Three qubits on a triangle with YY coupling, and one mode with bond coupling

With Pauli matrices X, Y, Z and an untruncated oscillator a, in units of a's quantum,
H = 0.5(Z₁ + Z₂ + Z₃) + Y₁Y₂ + Y₁Y₃ + Y₂Y₃ + a†a + 0.4(Y₁Y₂ − Y₂Y₃)(a + a†).
Bound the ground energy E from below, by sums of squares and by constraints on the ground state's moments.

Bounds are rounded outwards (lower ones down, upper ones up). Gaps and percentages come from the printed numbers, unless stated otherwise.

H is real and commutes with Z₁Z₂Z₃ and the relabelling (3 → 1, 1 → 3, a → −a). A Ritz state with up to 8 quanta gives E ≤ −2.34087719, which is S ≈ 0.195 below the uncoupled level at −2.146. Dropping the square A†A with A = 0.4(Y₁Y₂ − Y₂Y₃) + a leaves −0.32 + 0.5(Z₁ + Z₂ + Z₃) + Y₁Y₂ + Y₂Y₃ + 1.32Y₁Y₃, so E ≥ −2.6085, a gap of 1.4 S.

Any other squares A†A may be dropped too, if what remains acts on the qubits alone. Letting A combine a, a† and qubit operators of the same symmetry gives −2.3549, closing 95% of that gap. Further terms in A, the best pair first, with the runners-up in brackets:
Y₁Y₃a and Y₁Y₃a†: −2.34154, 99.8% closed (in their place, the pair with X₁Z₂X₃a would reach about −2.34154 and that with Z₂a −2.34339).

Pruned and rounded, such a certificate is H = R + Σ Qᵢⱼvᵢ†vⱼ, with Q positive semidefinite and given by its lower triangle:
v = (Z₁ − Z₃, X₁X₂ − X₂X₃, Y₁Y₂ − Y₂Y₃, Y₁Y₂Z₃ − Z₁Y₂Y₃, a, a†, Y₁Y₃a, Y₁Y₃a†),
Q = [0.011; 0.025, 0.063; 0.041, 0.102, 0.194; 0.025, 0.062, 0.102, 0.064; 0.022, 0.054, 0.158, 0.054, 0.401; −0.022, −0.054, −0.096, −0.054, −0.087, 0.052; −0.035, −0.087, −0.202, −0.087, −0.075, 0.075, 0.42; −0.035, −0.087, −0.136, −0.087, −0.075, 0.075, 0.087, 0.127].
Expanding reproduces H's terms with oscillators, for example:
Y₁Y₂a: 0.158 − 0.096 + 0.202 + 0.136 = 0.4
a†a: 0.401 + 0.052 + 0.42 + 0.127 = 1
Z₁a: 0.022 − 0.022 = 0
X₁X₂a: 0.054 − 0.054 = 0
iX₁Y₂a: −0.087 + 0.087 = 0
iX₁Y₃a: 0.035 − 0.035 = 0
iY₁X₂Z₃a: 0.087 − 0.087 = 0
Y₁Y₂Z₃a: 0.054 − 0.054 = 0
a²: −0.087 + 0.087 = 0
Y₁Y₃a²: −0.075 + 0.075 = 0
What remains is R = −0.843 + 0.296(Z₁ + Z₃) + 0.5Z₂ + 1.05(Y₁Y₂ + Y₂Y₃) + 0.204(Z₁Z₂ + Z₂Z₃) + 0.254X₁X₃ + 1.238Y₁Y₃ + 0.022Z₁Z₃ + 0.05(X₁X₂Z₃ + Z₁X₂X₃) + 0.082(Y₁Y₂Z₃ + Z₁Y₂Y₃) + 0.248(Y₁Z₂Y₃ + Z₁Z₂Z₃), whose lowest eigenvalue gives E ≥ −2.361. This short version closes 92% of the first gap.

Allowing every A that is linear in the oscillator is the same as minimizing ⟨H⟩ over moments of degree 2 with all ⟨A†A⟩ ≥ 0, and gives −2.340906. An eigenstate also has ⟨[H, O]⟩ = 0, which that optimum violates. Of the most violated cases, these four gain most, with shares from unrounded bounds:
[H, X₁X₂Z₃a²] = 0.8(X₁Z₂X₃a + Z₁Z₂Z₃a) − 2X₁X₂Z₃a² + i(X₁Y₂Z₃a² + Y₁X₂Z₃a²) has the mean −4.1e-4. Imposed alone, it closes under 1% of what is left.
[H, Y₁Y₂a²] = −0.8a + 0.8Y₁Y₃a − i(X₁Y₂a² + Y₁X₂a²) − 2Y₁Y₂a² has the mean −4.1e-4. Imposed alone, it closes under 1% of what is left.
[H, X₁Z₂X₃a²] = 0.8(X₁X₂Z₃a − Z₁X₂X₃a) − 2X₁Z₂X₃a² + i(X₁Z₂Y₃a² + Y₁Z₂X₃a²) has the mean 7.3e-4. Imposed alone, it closes under 1% of what is left.
[H, Y₁Y₃a²] = 0.8(Y₁Y₂a − Y₂Y₃a) − i(X₁Y₃a² + Y₁X₃a²) − 2Y₁Y₃a² has the mean 7.3e-4. Imposed alone, it closes under 1% of what is left.
A ground state has ⟨O†[H, O]⟩ ≥ 0 as well, since O cannot lower its energy. One case limits the fourth moment:
O = a²: ⟨0.8(Y₁Y₂a†²a − Y₂Y₃a†²a) + 2a†²a²⟩ ≤ 0.

In the table O runs over the products whose commutator fits the degree, and ⟨Oᵢ†[H, Oⱼ]⟩ is a positive matrix. A row keeps the bound from a subset of its constraints if that came out higher.
constraints | moments | lower bound | gap/S | time
degree 2: squares | 59 | −2.340906 | 1.5e-4 | 20 ms
and [H, O] | 59 | −2.340892 | 7.6e-5 | 30 ms
and O†[H, O] | 59 | −2.340892* | 7.6e-5 | 0.2 s
degree 4: squares alone | 137 | −2.340906 | 1.5e-4 | 0.1 s
and O†[H, O] for O = a² | 137 | −2.3408795 | 1.2e-5 | 90 ms
and [H, O] | 137 | −2.34087817 | 5.0e-6 | 0.1 s
and O†[H, O] | 137 | −2.34087817* | 5.0e-6 | 2 s
*Proved, but the solver was too inaccurate to tell whether these constraints give more.
Squares of degree 4 alone gain nothing, as their quartic terms cannot cancel. The solver's residuals are bounded with the ground state's ‖aᵏψ‖ ≤ 0.8ᵏ, which follows from taking those powers for O. Maximizing ⟨H⟩ under the last row's constraints gives E ≤ −2.3408746 with no trial state.

With ⟨H⟩ held below the Ritz bound, the sixth row encloses these moments of the equal mixture of ground states:
moment | first row's optimum (uncertified) | proved
⟨Z₁⟩ | −0.723 | [−0.7228, −0.7227]
⟨Z₂⟩ | −0.725 | [−0.7249, −0.7248]
⟨Y₁Y₂⟩ | −0.207 | [−0.2069, −0.2068]
⟨Y₁Y₃⟩ | −0.494 | [−0.4943, −0.4942]
⟨Y₁Y₂a⟩ | −0.304 | [−0.3039, −0.3038]
⟨a²⟩ | 0.243 | [0.2430, 0.2431]
⟨a†a⟩ | 0.139 | [0.1384, 0.1385]